Laser alignment of SeO₂ at 30 GW/cm²

Treat SeO₂ as a rigid rotor with polarizabilities 6.48, 4.41 and 3.54 Å³ along its principal axes of inertia a, b and c (B3LYP/def2-TZVPPD), in a linearly polarized, nonresonant laser. With no angular momentum about the polarization, a state is a function of the polarization's direction n = (x, y, z) in that frame. In GHz, with L = −i n×∇ on the unit sphere, rounded rotational constants, a coupling of 0.3163 per Å³·GW/cm² and an isotropic shift dropped,

H = 28.6 L_x² + 8.66 L_y² + 6.65 L_z² − 27.9x² − 8.3y².

Ignoring nuclear spin, bound the ground level E, the distance δ to the lowest level that is odd under n → −n, and the alignment ⟨x²⟩. All claims are about this model, not about experiment.

Bounds, including derived ones, are rounded outwards (lower ones down, upper ones up). Percentages come from the printed numbers.

Write X = x², Y = y² and Z = z², so that X + Y + Z = 1. Since ‖(iL_x − w·yz)ψ‖² ≥ 0, L_x² ≥ w(Z − Y) − w²YZ for any real w, and cyclically for the other axes. The choices w = (−0.0833, 1.04, −1.014) give

28.6 L_x² ≥ −2.38238(Z − Y) − 0.198452254YZ,
8.66 L_y² ≥ 9.0064(X − Z) − 9.366656ZX,
6.65 L_z² ≥ −6.7431(Y − X) − 6.8375034XY,

so H ≥ U ≈ −12.1505X − 12.6607Y − 11.3888Z − 0.1985YZ − 9.3667ZX − 6.8375XY. A quadratic on a triangle is lowest at a corner, or at a stationary point of an edge or of the inside. The corners give −12.1505, −12.6607 and −11.3888, and the stationary points −14.1268 at (0.541, 0, 0.459) and −14.1245 at (0.463, 0.537, 0). Hence E ≥ −14.127, where the potential alone gives −27.9.

The table shows what each square is worth, with the other w's optimized again. If the w's add to zero, U is the local energy of the exponential of a quadratic form, as in Barta's method. Slack is the distance to the best upper bound below, −13.2636405, relative to the zero-point energy 14.6.

choice | bound | slack
all three free | −14.127 | 5.9%
sum zero: (−0.0712, 1.06, −0.9888) | −14.137 | 6.0%
without 28.6 L_x² | −14.28 | 7.0%
without 8.66 L_y² | −16.88 | 25%
without 6.65 L_z² | −16.14 | 20%

Here the third free parameter gains almost nothing over Barta's form.

From above, a constant has energy −36.2/3, so E ≤ −12.066, too high by 8.2% of the zero-point energy. To converge, keep the spherical harmonics of one parity up to degree J (Ritz's upper bound), and among the rest replace the potential by −27.9. That lowers H and leaves only degree J + 2 coupled, while higher degrees lie above 6.65(J + 4)(J + 5) − 27.9.

J (even, odd) | E | odd level | δ | time
0, 1 | [−13.7, −12.0] | [−3.67, −3.08] | [8.3, 10.7] | 10 ms
2, 3 | [−13.2643, −13.2569] | [−3.5826, −3.5814] | [9.6743, 9.6829] | 10 ms
4, 5 | [−13.2636458, −13.2636405] | [−3.58246501, −3.58246457] | [9.68117, 9.68119] | 10 ms

This passes the three squares at J = 0. Without the laser δ would be 15.31, so it is now 0.63 of that. E is concave in the coefficient 27.9 of −x², with slope −⟨x²⟩. It is at least −13.13326 at 27.6 and −13.39446 at 28.2, and at most −13.26364 midway. So (−13.13326 + 13.26364)/0.3 ≤ ⟨x²⟩ ≤ (−13.26364 + 13.39446)/0.3, and the a axis of SeO₂ has 0.4346 ≤ ⟨x²⟩ ≤ 0.4361. The last Ritz state has means (0.435, 0.287, 0.278) for (X, Y, Z), uncertified.

Gaps and ratios use the printed bounds unless stated. Intermediate decimals and uncertified values are each rounded from full precision.